Four protons and five neutrons in the 0f7/2 shell with a delta force: bounds on the lowest I = 3/2, T = 1/2 level

Four protons and five neutrons occupy one j = 7/2 orbit, a finite basis of 16 states, as in the simplest model of ⁴⁹Cr on a ⁴⁰Ca core. In MeV,
H = −2 n₀ − 0.52 n₁ − 0.48 n₂ − 0.25 n₃ − 0.23 n₄ − 0.23 n₅ − 0.12 n₆ − 0.41 n₇,
where n_J counts the pairs of angular momentum J = 0, …, 7 (isospin 1 for even J, 0 for odd). The pair energies are those of an attractive contact force whose spin-triplet strength is 0.5 times its singlet strength, scaled and rounded. Bound E, the lowest of the eleven levels with total spin I = 3/2 and isospin T = 1/2.

Bounds are rounded outwards (lower ones down, upper ones up), and the certificate's collected terms down. Gaps and percentages come from the printed numbers.

⟨H⟩ depends only on the mean n_J ≥ 0, so minimizing it under any conditions that every state obeys bounds E from below. There are 9·8/2 = 36 pairs, so E ≥ 36·(−2) = −72. Written as a sum over pairs, T² fixes Y = n₀ + n₂ + n₄ + n₆ at T(T + 1)/2 + 3·9·7/8 = 24. Likewise I² fixes X = 2 n₁ + 6 n₂ + 12 n₃ + 20 n₄ + 30 n₅ + 42 n₆ + 56 n₇ at I(I + 1) + 9·7·j(j + 1) = 15/4 + 3969/4 = 996. These sum rules give −38.42, at n₀ = 114/7, n₆ = 54/7 and n₇ = 12.

The square of the rank-k multipole operator (k = 2, …, 7) can't be negative. Recoupled into pairs, it is G_k = 9 + 2 Σ R_k(J) n_J ≥ 0, with R_k(J) = −8(−1)^J{7/2 7/2 J; 7/2 7/2 k} (a 6j symbol). The isovector one (k ≥ 1) is G′_k = 27 + 2 (Σ_(J even) − 3 Σ_(J odd)) R_k(J) n_J ≥ 0. The seven holes form pairs too. In a channel of w = 2J + 1 (singlet) or 3(2J + 1) (triplet) states, reordering the operators counts h_J = n_J + w(1 − 2·9/16) ≥ 0 of them, so n₀ ≥ 3/8, n₁ ≥ 3/8, n₂ ≥ 15/8, n₃ ≥ 7/8, n₄ ≥ 27/8, n₅ ≥ 11/8, n₆ ≥ 39/8 and n₇ ≥ 15/8. The SO(5) quasi-spin Casimir gives n₀ = [(9 − v)(13 − v)/4 + t(t + 1) − 3/4]/8 at seniority v and reduced isospin t. State counting allows (v, t) = (3, 3/2), (3, 1/2), (5, 3/2), (5, 1/2) and (7, 1/2), with n₀ = 9/4, 15/8, 11/8, 1 and 3/8, so n₀ ≤ 9/4.

Of these 22 inequalities the minimum violates 13. Each step imposes the violated one that raises the bound most. Only the closest runners-up are named, and bounds come from the unrounded minima.
1. Imposing n₀ ≤ 9/4 gives E ≥ −17.93, at n₀ = 9/4, n₂ = 131/8, n₆ = 43/8 and n₇ = 12. In its place, G₇ (which was −24) would give −25.21, G₅ (which was −25) would give −27.20 and G′₃ (which was −29) would give −27.98.
2. G′₁ = 27 − (126 n₀ − 354 n₁ + 102 n₂ − 234 n₃ + 46 n₄ − 18 n₅ − 42 n₆ + 294 n₇)/63 is −395/7 there. Imposing G′₁ ≥ 0 gives E ≥ −16.16, at n₀ = 9/4, n₁ = 395/96, n₂ = 653/64, n₆ = 739/64 and n₇ = 757/96. In its place, G₇ (which was −11) would give −16.35, n₅ ≥ 11/8 would give −17.32 and n₃ ≥ 7/8 would give −17.40.
3. G₃ = 9 − (462 n₀ + 286 n₁ + 22 n₂ − 186 n₃ − 202 n₄ + 6 n₅ + 238 n₆ − 98 n₇)/231 is −10.1 there. Imposing G₃ ≥ 0 gives E ≥ −15.33, at n₀ = 9/4, n₁ = 395/96, n₂ ≈ 5.57, n₄ ≈ 7.59, n₆ = 851/99 and n₇ = 757/96. In its place, G′₇ (which was −6.3) would give −15.54.
4. G′₂ = 27 + (210 n₀ − 510 n₁ + 98 n₂ − 30 n₃ − 70 n₄ + 330 n₅ − 70 n₆ − 294 n₇)/105 is −16.2 there. Imposing G′₂ ≥ 0 gives E ≥ −15.01, at n₀ = 9/4, n₁ = 75/44, n₂ ≈ 7.92, n₃ ≈ 2.96, n₄ ≈ 3.74, n₆ ≈ 10.09 and n₇ ≈ 7.34. In its place, n₅ ≥ 11/8 would give −15.05.
5. Imposing n₅ ≥ 11/8 gives E ≥ −14.92, at n₀ = 9/4, n₁ ≈ 2.517, n₂ ≈ 6.700, n₃ ≈ 1.148, n₄ ≈ 5.733, n₅ = 11/8, n₆ ≈ 9.318 and n₇ ≈ 6.960.
Now all 22 hold. For a certificate, subtract the conditions with rounded multipliers, collect terms, and give all 36 pairs the lowest coefficient:
H ≥ H − 1.276 (9/4 − n₀) − 0.05932 G′₁ − 0.09679 G₃ − 0.01949 G′₂ − 0.06397 h₅ − 0.2074 (Y − 24) − 0.009614 (X − 996)
≥ 8.7711 − 0.6582 n₀ − 0.6581 n₁ − 0.6581 n₂ − 0.6581 n₃ − 0.6581 n₄ − 0.6581 n₅ − 0.6581 n₆ − 0.6581 n₇
≥ 8.7711 − 36·0.6582 ≥ −14.93. The unrounded certificate, which isn't printed, proves the stronger −14.92.
Leaving out one group at a time, the linear program falls to −16.49 without seniority, to −15.34 without the G′_k, to −15.25 without the odd-rank G_k and to −15.01 without the hole pairs, and can spare the even-rank G_k.

Trial states in this sector bound E from above. One of greatest G₂, with n_J ≈ 1.56, 1.62, 5.78, 2.23, 7.23, 2.53, 9.42, 5.62, gives E ≤ −12.97. The best I = 3/2, T = 1/2 vector in 301 determinants (90 ms), with n_J ≈ 2.20, 1.23, 4.46, 2.08, 8.54, 3.28, 8.80, 5.41, gives E ≤ −13.69. The best vector's excess of 1.24 MeV over −14.93 comes from the certificate's terms (multiplier times value in the unrounded state), led by 0.09679·4.93 for G₃ (38%), 0.05932·5.37 for G′₁ (26%), 0.01949·12.6 for G′₂ (20%), 0.06397·1.91 for h₅ (10%) and 1.276·0.0507 for (9/4 − n₀) (5%). The other 1% is rounding and smaller terms.

For O of the form a†a†a† (T1) or a†a†a (T2), the three-body terms of O†O + OO† ≥ 0 cancel, which leaves 37 matrix conditions on the n_J, of size ≤ 8. Step 5 violates 20, above all T2 at rank 9/2 and isospin 1/2. That one implies −12 n₀ + 55 n₁ − 30 n₂ + 144 n₃ − 9 n₄ + 74 n₅ + 15 n₆ − 61 n₇ ≥ 0, where step 5 has −159, and this cut alone gives −14.74. With all 37, a minimum (uncertified) has n_J ≈ 2.25, 1.73, 6.17, 1.89, 6.01, 2.27, 9.57, 6.12.
conditions | E ≥ | gap | time
sum rules | −38.42 | 880% | <1 ms
linear program | −14.92 | 44% | 3 ms
+ T1 | −14.60 | 32% | 30 ms
+ T2 | −14.40 | 25% | 80 ms
Gaps to the upper bound are shares of the 2.81 MeV of binding below −10.88, the mean energy of all T = 1/2 states. So −14.40 ≤ E ≤ −13.69 MeV, with the lower bound from the T2 row, whose own certificate isn't printed.

Nearby spins have these numbers of levels, two lower bounds and upper bound.
I | levels | linear program | + T1, T2 | E ≤
1/2 | 7 | −14.47 | −13.90 | −12.74
3/2 | 11 | −14.92 | −14.40 | −13.69
5/2 | 16 | −14.88 | −14.35 | −13.97
7/2 | 20 | −15.76 | −15.24 | −14.77
9/2 | 20 | −14.72 | −14.20 | −13.46
11/2 | 21 | −14.62 | −14.10 | −13.56
13/2 | 20 | −14.01 | −13.47 | −12.75
15/2 | 17 | −14.35 | −13.84 | −13.10
The lowest T = 1/2 level lies at or below −14.77. Run on all 16 possible spins, listed or not, the linear program leaves I = 3/2, 5/2 or 7/2 for it, the least bound among the rest being −14.72 at I = 9/2. Adding T1 and T2 proves that I = 7/2, the least bound among the rest being −14.40 at I = 3/2.